Exactly solvable pieces for the spin-5/2 Heisenberg model on a bond-depleted square lattice, J = (1, 1, 1, 1)

Spins 5/2 sit on an infinite square lattice with 2/9 of its bonds removed. Its 2D cell has nine sites (A, B1 to B4, C1 to C4), and C4(0,1) is C4 shifted by (0,1) cells. Each cell's 14 bonds form four symmetry classes:
class 1, J₁ = 1: B1–B2, B1–B4, B2–B3, B3–B4 (making squares)
class 2, J₂ = 1: C1–C4, C2–C3 (making dimers)
class 3, J₃ = 1: B1–C4(0,1), B2–C3, B3–C1, B4–C2(−1,0) (making dimers)
class 4, J₄ = 1: A–C1, A–C2, A–C3(0,−1), A–C4(1,0) (making four-arm stars)
H = Σ J Sᵢ·Sⱼ counts each bond once, with ħ = 1. Bound the ground-state energy per site, e.

Decimal bounds are rounded outwards (lower ones down, upper ones up). Gaps and percentages come from the printed numbers.

Let cₖ be the mean of ⟨S·S⟩ over class k. The classes have 4/9, 2/9, 4/9 and 4/9 bonds per site, so e = (4/9)c₁ + (2/9)c₂ + (4/9)c₃ + (4/9)c₄. An operator inequality on a small piece, averaged over its symmetry copies, constrains c₁, c₂, c₃ and c₄ in any state. Minimizing e under such constraints gives a lower bound. A piece's sites are numbered as listed, and a sum of spins shares its letter with its quantum number.

Single bonds allow −35/4 ≤ c₁, c₂, c₃, c₄ ≤ 25/4, so e ≥ −245/18, with the optimum c = (−35/4, −35/4, −35/4, −35/4).

Stars.
(a) On the three-arm star {B1, B2, B4, C4(0,1)}, K = S₂+S₃+S₄ and T = S₁+K give S₁·K = (1/2)T(T+1) − (1/2)K(K+1) − 35/8, with minimum −85/4 at (K, T) = (15/2, 5) (next −75/4 at (13/2, 4), then −65/4 at (11/2, 3)). Its bonds 1–2, 1–3 (class 1) and 1–4 (class 3) give 2c₁ + c₃ ≥ −85/4, which the last optimum's −105/4 violates.
(b) The three-arm star {C1, A, B3, C4} has the levels of (a). Its bonds 1–4 (class 2), 1–3 (class 3) and 1–2 (class 4) give c₂ + c₃ + c₄ ≥ −85/4, which the last optimum's −105/4 violates.
(c) On the four-arm star {A, C1, C2, C3(0,−1), C4(1,0)}, K = S₂+S₃+S₄+S₅ and T = S₁+K give S₁·K = (1/2)T(T+1) − (1/2)K(K+1) − 35/8, with minimum −55/2 at (K, T) = (10, 15/2) (next −25 at (9, 13/2), then −45/2 at (8, 11/2)). Its four bonds of class 4 give 4c₄ ≥ −55/2, which the last optimum's −35 violates.
By (a), (b) and (c), e = (2/9)(2c₁ + c₃) + (2/9)(c₂ + c₃ + c₄) + (1/18)(4c₄) ≥ −85/18 − 85/18 − 55/36 = −395/36, now at c = (−15/2, −65/8, −25/4, −55/8).

Complete multipartite pieces.
(d) On the square {B1, B3, B2, B4} (opposite corners first), K = S₁+S₂, L = S₃+S₄ and T = K+L give K·L = (1/2)T(T+1) − (1/2)L(L+1) − (1/2)K(K+1), with minimum −30 at (K, L, T) = (5, 5, 0) (next −29 at (5, 5, 1)). Its four bonds of class 1 give 4c₁ ≥ −30, which the last optimum's −30 just meets.
They gain nothing, as c = (−15/2, −65/8, −25/4, −55/8) still satisfies the one inequality kept for these pieces.

Trial states give upper bounds.
Put B2, B4, C1 and C2 down and A, B1, B3, C3 and C4 up, reversing with each step along the first or second axis. Then 4 of 4, 2 of 2, 4 of 4 and 4 of 4 bonds are antiparallel, so c = (−25/4, −25/4, −25/4, −25/4) and e ≤ −175/18 < −9.7222.
On each antiparallel bond, with i up and j down, now apply exp(−2iθ SˣᵢSʸⱼ), and write s = sin θ, u = cos θ. These gates commute, and a partner of spin S shortens a site's mean spin by u^(2S). Summing 2S over a site's partners gives m = 20 (A) and 15 (B1, B2, B3, B4, C1, C2, C3, C4). With g = uᵐ⁻¹, a gated bond's ⟨S·S⟩ is multiplied by gᵢgⱼ + s(gᵢ + gⱼ):
  c₁ = −(25/4)u²⁸ − (25/2)su¹⁴
  c₂ = −(25/4)u²⁸ − (25/2)su¹⁴
  c₃ = −(25/4)u²⁸ − (25/2)su¹⁴
  c₄ = −(25/4)u³³ − (25/4)su¹⁴ − (25/4)su¹⁹
At s = 0.07, c ≈ (−6.68007, −6.68007, −6.68007, −6.60370) and e ≤ −10.3572.

Each row keeps the pieces above it, except in the last column. Gaps run from the exact fractions above to the −10.3572 of the gated state, relative to its magnitude.
pieces added | inequalities kept for these pieces (the strongest for each left side) | e ≥ | gap | e ≥ from these and single bonds
single bonds | 8 | −13.6112 | 31% | −13.6112
stars | 8 | −10.9723 | 5.9% | −10.9723
complete multipartite pieces | 1 | −10.9723 | 5.9% | −13.0556
The last column also rests on:
  for complete multipartite pieces, e = (2/9)c₂ + (4/9)c₃ + (4/9)c₄ + (1/9)(4c₁) ≥ −35/18 − 35/9 − 35/9 − 10/3 = −235/18
Of the inequalities kept in all rows together, five aren't printed above, as no bound in the table needs them.

So −10.9723 ≤ e ≤ −10.3572. The gated state leaves slack 1.2098 in (a), 1.2862 in (b) and 1.0852 in (c). Multiplied by 2/9, 2/9 and 1/18, that is 44%, 46% and 10% of the gap of 0.6151. With e ≤ −10.3572, the inequalities above force −7.500 ≤ c₁ ≤ −4.866; c₂ ≤ −2.857; c₃ ≤ −4.553; −6.875 ≤ c₄ ≤ −4.107.

Varying J₂ alone also uses:
  c₃ + c₄ ≥ −15, from equal weights on the two-arm star {C1, A, B3}
The bound is then a broken line:
J₂ | optimal c | e ≥
0 to 1 | (−105/16, −25/4, −65/8, −55/8) | −115/12 − (25/18)J₂
1 to 2 | (−15/2, −65/8, −25/4, −55/8) | −55/6 − (65/36)J₂